Bottom of the lowest band, from local energies, in a tetragonal lattice with space group P4₂/m

A particle in the infinite continuum has H = −∇² + V, where

V = 0.1 C₁ − 0.1 C₂ + 0.2 C₃
C₁ = cos x + cos y
C₂ = cos x cos z − cos y cos z
C₃ = sin x sin y cos z

The coordinates are the phases bᵢ·r of the cell's reciprocal basis, so ∇² = ∂x² + ∂y² + 0.75∂z², with energies in units of ħ²b₁²/2m. Reciprocal vectors G = (h, j, l) have integer entries, and |G|² = h² + j² + 0.75l². Bound the least energy E₀, which is measured from V's mean.

Bounds and percentage ranges are rounded outwards (lower limits down, upper ones up). Percentages come from the printed numbers.

Term by term V ≥ −(0.1×2 + 0.1×2 + 0.2×1) = −0.6, and subdividing the cell proves V ≥ v = −0.283. To improve on E₀ ≥ −0.283, write H = (∇ + ∇S)†·(∇ + ∇S) + ε, with S real and periodic. Here ε = V + ∇²S − |∇S|² is the local energy of exp(−S). The first term is nonnegative and annihilates exp(−S), so min ε ≤ E₀ ≤ max ε (Barta).

Build S from C₁, C₂ and C₃. Each symmetrized wave C below has −∇²C = tC, so its coefficient in ∇Cᵢ·∇Cⱼ is that in CᵢCⱼ times (tᵢ + tⱼ − t)/2.

wave | t | size at most
C₁ | 1 | 2
C₂ | 1.75 | 2
C₃ | 2.75 | 1
C₄ = cos x cos y | 2 | 1
C₅ = cos 2z | 3 | 1
C₆ = cos 2x + cos 2y | 4 | 2
C₇ = cos 2x cos z − cos 2y cos z | 4.75 | 2
C₈ = cos(2x + y) + cos(x − 2y) | 5 | 2
C₉ = cos(2x − y) + cos(x + 2y) | 5 | 2
C₁₀ = cos x cos y cos 2z | 5 | 1
C₁₁ = cos(2x + y) cos z − cos(x − 2y) cos z | 5.75 | 2
C₁₂ = cos(2x − y) cos z − cos(x + 2y) cos z | 5.75 | 2
C₁₃ = cos 2x cos 2z + cos 2y cos 2z | 7 | 2
C₁₄ = cos 2x cos 2y | 8 | 1
C₁₅ = cos(2x + y) cos 2z + cos(x − 2y) cos 2z | 8 | 2
C₁₆ = cos(2x − y) cos 2z + cos(x + 2y) cos 2z | 8 | 2
C₁₇ = cos 2x cos 2y cos 2z | 11 | 1

C₁² = 1 + 2 C₄ + (1/2) C₆, so |∇C₁|² = 1 − (1/2) C₆
C₁C₂ = (1/2) C₇, so ∇C₁·∇C₂ = −(1/2) C₇
C₁C₃ = −(1/4) C₁₁ + (1/4) C₁₂, so ∇C₁·∇C₃ = (1/4) C₁₁ − (1/4) C₁₂
C₂² = 1/2 − C₄ + (1/2) C₅ + (1/4) C₆ − C₁₀ + (1/4) C₁₃, so |∇C₂|² = 7/8 − (3/4) C₄ + (1/8) C₅ − (1/16) C₆ + (3/4) C₁₀ − (7/16) C₁₃
C₂C₃ = −(1/8) C₈ + (1/8) C₉ − (1/8) C₁₅ + (1/8) C₁₆, so ∇C₂·∇C₃ = (1/32) C₈ − (1/32) C₉ + (7/32) C₁₅ − (7/32) C₁₆
C₃² = 1/8 + (1/8) C₅ − (1/8) C₆ − (1/8) C₁₃ + (1/8) C₁₄ + (1/8) C₁₇, so |∇C₃|² = 11/32 + (5/32) C₅ − (3/32) C₆ + (3/32) C₁₃ − (5/32) C₁₄ − (11/32) C₁₇

For S = s₁C₁ + s₂C₂ + s₃C₃, ε has mean −s₁² − 0.875 s₂² − 0.34375 s₃², and its terms include C₁ times 0.1 − s₁, C₂ times −0.1 − 1.75 s₂ and C₃ times 0.2 − 2.75 s₃.

The coefficients 0.1, −2/35 and 4/55 would make ∇²S cancel V. Tuned for a term-by-term estimate, S = 0.1 C₁ − 0.057 C₂ + 0.073 C₃ gives
ε = −0.01467471875 − 0.00025 C₂ − 0.00075 C₃ + 0.00243675 C₄ − 0.00123878125 C₅ + 0.00570265625 C₆ − 0.0057 C₇ + 0.0002600625 C₈ − 0.0002600625 C₉ − 0.00243675 C₁₀ − 0.00365 C₁₁ + 0.00365 C₁₂ + 0.00092184375 C₁₃ + 0.00083265625 C₁₄ + 0.0018204375 C₁₅ − 0.0018204375 C₁₆ + 0.00183184375 C₁₇.
The waves add up to at most 0.05760 in size, so E₀ ≥ −0.0723.

Tuned for the true minimum, S = 0.092 C₁ − 0.054 C₂ + 0.07 C₃ gives
ε = −0.012699875 + 0.008 C₁ − 0.0055 C₂ + 0.0075 C₃ + 0.002187 C₄ − 0.001130125 C₅ + 0.004873625 C₆ − 0.004968 C₇ + 0.00023625 C₈ − 0.00023625 C₉ − 0.002187 C₁₀ − 0.00322 C₁₁ + 0.00322 C₁₂ + 0.000816375 C₁₃ + 0.000765625 C₁₄ + 0.00165375 C₁₅ − 0.00165375 C₁₆ + 0.001684375 C₁₇.
At (π/2, π/2, π), ε ≈ −0.0303, and subdivision proves −0.0317 ≤ ε ≤ 0.017 everywhere.

Since min ε is concave in S, it can be maximized numerically, and then proved by subdivision. The listed waves join S in order of their terms' sizes in the last ε above. The shortfall is measured from the upper end of −0.014551 ≤ E₀ ≤ −0.014550, which Ritz's method and a Schur complement give in 607 fully symmetric functions (the ground state is positive, so it has that symmetry).

waves in S | rounded coefficients of C₁, C₂, C₃ | E₀ ≥ | relative shortfall | time
C₁, C₂ and C₃ | 0.093, −0.054, 0.070 | −0.0316 | 117% | 70 ms
+ C₆, C₇ | 0.097, −0.056, 0.071 | −0.0257 | 77% | 0.1 s
+ C₁₁, C₁₂, C₁₅ | 0.10, −0.057, 0.073 | −0.0206 | 42% | 0.2 s
+ C₄, C₁₀, C₁₃, C₁₆, C₁₇ | 0.099, −0.057, 0.073 | −0.0168 | 15% | 1.3 s
+ C₅, C₈, C₉, C₁₄ | 0.099, −0.057, 0.073 | −0.01538 | 5.7% | 2.7 s
+ 17 more from the previous row's ε | 0.099, −0.057, 0.073 | −0.01467 | 0.82% | 0.8 s

Add one wave to C₁, C₂ and C₃ and optimize again, for six of the 14 others. C₆ with a rounded coefficient of 0.0019 gives E₀ ≥ −0.0294 (removing 13% of the shortfall), C₁₁ with −0.00045 gives −0.0289 (16%) and C₁₂ with 0.00059 gives −0.0288 (16%). C₇, C₁₅ and C₁₆ each remove little or nothing.

Second-order perturbation theory gives −0.1²×1/1 − 0.1²×(1/2)/1.75 − 0.2²×(1/8)/2.75 ≈ −0.0146753, which is provably too low, by 0.85% to 0.87% of |E₀|.